A waveguide of width 2 with one bulge

x | 0 | 6 | 7 | 9 | 12 | 14 | 16 | 20
ceiling | 2 | 1 | 4 | 4 | 3 | 1 | 1 | 2
floor | 0 | 0 | 0 | 0 | 0 | 0 | 0 | 0

Two hard walls run straight between these heights, and level beyond them. Bound the eigenvalues λₙ of −∇² below the continuum.

Bounds are rounded outwards (lower ones down, upper ones up), and all levels with the potential V are rounded down. Gaps and percentages come from the printed numbers.

The continuum's edge is π²/4 = 2.467401. A cross-section of width w costs at least V = π²/w², so the lowest level of −f″ + Vf is a lower bound. Trial states f(x) times the local transverse ground state instead see W = V + (π²(a² + ab + b²)/3 + (a − b)²/4)/w², where a and b are the floor's and ceiling's slopes. So every level of −f″ + Wf is an upper bound (Born–Huang).

x | w | a, b | Ww²
0 to 6 | 2 to 1 | 0, −1/6 | 109π²/108 + 1/144 = 9.968
6 to 7 | 1 to 4 | 0, 3 | 4π² + 9/4 = 41.73
7 to 9 | 4 | 0, 0 | π² = 9.870
9 to 12 | 4 to 3 | 0, −1/3 | 28π²/27 + 1/36 = 10.26
12 to 14 | 3 to 1 | 0, −1 | 4π²/3 + 1/4 = 13.41
14 to 16 | 1 | 0, 0 | π² = 9.870
16 to 20 | 1 to 2 | 0, 1/4 | 49π²/48 + 1/64 = 10.09

At the energy edge − κ², the solution that decays on the left starts with f′/f = κ. By Sturm, a level lies lower exactly if f has a node or ends with f′/f < −κ. In unit steps, integrate with each step's least V at κ = 1.3, and with its largest W at κ = 1.1. The integration carries unrounded values.

to x | w there | least V | f′/f | largest W | f′/f
1 | 11/6 | 2.467 | 1.300 | 2.966 | 1.291
2 | 5/3 | 2.936 | 1.460 | 3.588 | 1.515
3 | 3/2 | 3.553 | 1.658 | 4.430 | 1.773
4 | 4/3 | 4.386 | 1.894 | 5.607 | 2.080
5 | 7/6 | 5.552 | 2.181 | 7.323 | 2.460
6 | 1 | 7.251 | 2.542 | 9.968 | 2.950
7 | 4 | 0.617 | 0.643 | 41.728 | 6.4
8 | 4 | 0.617 | 0.282 | 0.617 | 0.603
9 | 4 | 0.617 | 0.086 | 0.617 | −0.125
10 | 11/3 | 0.617 | −0.076 | 0.763 | −0.849
11 | 10/3 | 0.734 | −0.130 | 0.924 | −28.8
12 | 3 | 0.888 | −0.027 | 1.140 | node
13 | 2 | 1.097 | 0.269 | 3.352 | –
14 | 1 | 2.467 | 1.179 | 13.409 | –
15 | 1 | 9.870 | 3.009 | 9.870 | –
16 | 1 | 9.870 | 3.015 | 9.870 | –
17 | 5/4 | 6.317 | 2.359 | 10.091 | –
18 | 3/2 | 4.386 | 1.909 | 6.458 | –
19 | 7/4 | 3.223 | 1.577 | 4.485 | –
20 | 2 | 2.467 | 1.319 | 3.295 | –

The first ends above −1.3 with no node, so no level is below 0.7774. The second has a node, so λ₁ ≤ 1.258. These and finer steps give these levels, where with V only the first is a bound:

step | levels with V | with W
1 | 0.8332, 1.364, 2.089 | 1.087, 2.018
1/4 | 0.8790, 1.483, 2.311 | 0.9909, 1.780
1/32 | 0.8965, 1.528, 2.3985 | 0.9719, 1.733

Cutting off a lead 1.5 widths down with a Robin wall of coefficient κ leaves a tail that costs at least its threshold minus κ². So λₙ is at least the smaller of that and the cut region's n-th level, which finite elements bound by Lehmann–Goerisch. The same functions, with tails that decay at the rate κ, give upper bounds. Binding is the edge minus the upper bound.

n | κ | lower | upper | binding/edge | gap/binding
1 | 1.228 | 0.957822 | 0.957824 | 61.2% | 0.00013%
2 | 0.8821 | 1.68906 | 1.68907 | 31.5% | 0.0013%

Neumann cuts at x = 0 and 20 leave level 3 at or above 2.673, so exactly two levels lie below the edge. Of the binding energies of the first two, in steps of 1/32, V gives 104% and 121%, and W gives 99% and 94%. The stepped V also has one spurious level.